12 repelling beads joined by 15 springs

Classical beads a to l move in a plane. Each of the springs ab, ah, aj, al, bc, bd, de, dk, dl, ef, eg, gh, gj, gk, hi has the energy r²/2, and each of the 66 pairs of beads adds 1/r², r being their distance. Springs can cross. Enclose the lowest energy E₀.

Bounds are rounded outwards (lower ones down, upper ones up), the best c down, and energies in other dimensions up. Unless stated otherwise, gaps come from the printed bounds, and shares of the gap are rounded so that they add up.

For any w > 0, 1/r² ≥ m(w) − wr²/2 with m = √(2w), and equality at w = 2/r⁴. Giving each pair a weight w leaves Σ m(w) plus a quadratic form in the positions, with the matrix Ω = L − L(w), where L is the springs' graph Laplacian and L(w) that of the weights. So Ω ⪰ 0 proves E₀ ≥ Σ m(w).

Equal weights. The degrees are 4, 3, 1, 4, 3, 1, 4, 3, 1, 2, 2, 2, and det(λ − L) = λ(λ − 3)²(λ³ − 7λ² + 11λ − 4)²(λ³ − 10λ² + 26λ − 16). Its lowest nonzero root, 0.5272, must cover the eigenvalue 12w of L(w), so w = 0.04393 (rounded down) and E₀ ≥ 19.56.

Paths. There are 15, 24, 21, 6 pairs at graph distances D = 1, 2, 3, 4. Try w = c/D⁴. By Cauchy–Schwarz a pair's r² is at most D times the sum of r² along a shortest path, so it loads each spring there by c/D³, shared equally among such paths. The loads, divided by c, are
ab ah bd de eg gh: 1 + 4/8 + 5/27 + 2/64 = 1.7164
aj al dk dl gj gk: 1 + 3/8 + 3/27 + (1/2)/64 = 1.4939
bc ef hi: 1 + 2/8 + 5/27 + 3/64 = 1.4821
Loads up to 1 keep Ω ⪰ 0, so c ≈ 0.5826. The unrounded c gives m ≈ 1.0794, 0.2699, 0.1199, 0.0675 and E₀ ≥ 25.59. Testing Ω directly allows c = 0.6795, for 27.63.

Free weights. E is convex in the Gram matrix of the beads, so its minimum in 11 dimensions is easy to find, and its unrounded distances give the best w, here rounded down.
pairs | D | r | w | m | r in 2D
ab ah bd de eg gh | 1 | 1.479 | 0.418 | 0.9143 | 1.78
aj al dk dl gj gk | 1 | 1.385 | 0.543 | 1.0421 | 1.18
bc ef hi | 1 | 1.333 | 0.633 | 1.1252 | 1.31
ac ai cd df fg gi | 2 | 2.659 | 0.0399 | 0.2825 | 2.90
ad ag dg | 2 | 1.812 | 0.185 | 0.6083 | 2.34
be bh eh | 2 | 2.661 | 0.0399 | 0.2825 | 3.49
bj bk ej el hk hl | 2 | 2.436 | 0.0568 | 0.3370 | 2.56
bl ek hj | 2 | 1.685 | 0.247 | 0.7029 | 1.15
jk jl kl | 2 | 2.306 | 0.0707 | 0.3760 | 1.50
ae bg dh | 3 | 2.551 | 0.0472 | 0.3072 | 3.36
ak dj gl | 3 | 2.325 | 0.0684 | 0.3699 | 2.21
bf bi ce ch ei fh | 3 | 3.823 | 0.00935 | 0.1367 | 4.67
cj ck fj fl ik il | 3 | 3.593 | 0.0119 | 0.1543 | 3.83
cl fk ij | 3 | 2.821 | 0.0315 | 0.2510 | 2.46
af cg di | 4 | 3.827 | 0.00932 | 0.1365 | 4.67
cf ci fi | 4 | 4.837 | 0.00365 | 0.0854 | 5.76
Ω has the diagonal 1.503, 1.025, 0.197, 1.503, 1.025, 0.197, 1.503, 1.025, 0.197, 0.288, 0.288, 0.288, and exact elimination finds only the positive pivots 1.50, 0.799, 0.04, 0.277, 0.429, 0.02, 0.04, 0.161, 0.001, 0.002, 0.001. So E₀ ≥ 29.93. Weights of 14 digits (0.02 s) give 29.95, and with the best of 150 descents in 2D,
29.95 ≤ E₀ ≤ 32.51.

Relative to the upper bound, the gap is 40% with equal weights, 21% with paths, 15% with the best c and 7.9% with free weights. The relaxed optimum spans 5 dimensions (numerically), with Σx² = 17.2, 17.2, 2.79, 2.29, 2.29 along its principal axes. The trial has Σx² = 26.5, 26.5. Of the gap, from unrounded values, 2.3% is the quadratic form Ω, and the tangents lose 97.7%, led by the rows of bl (25.5%), jk (17.7%) and ab (14.6%). The best energies found in 1D (56.75) and in 3D (30.09) obey the same bound.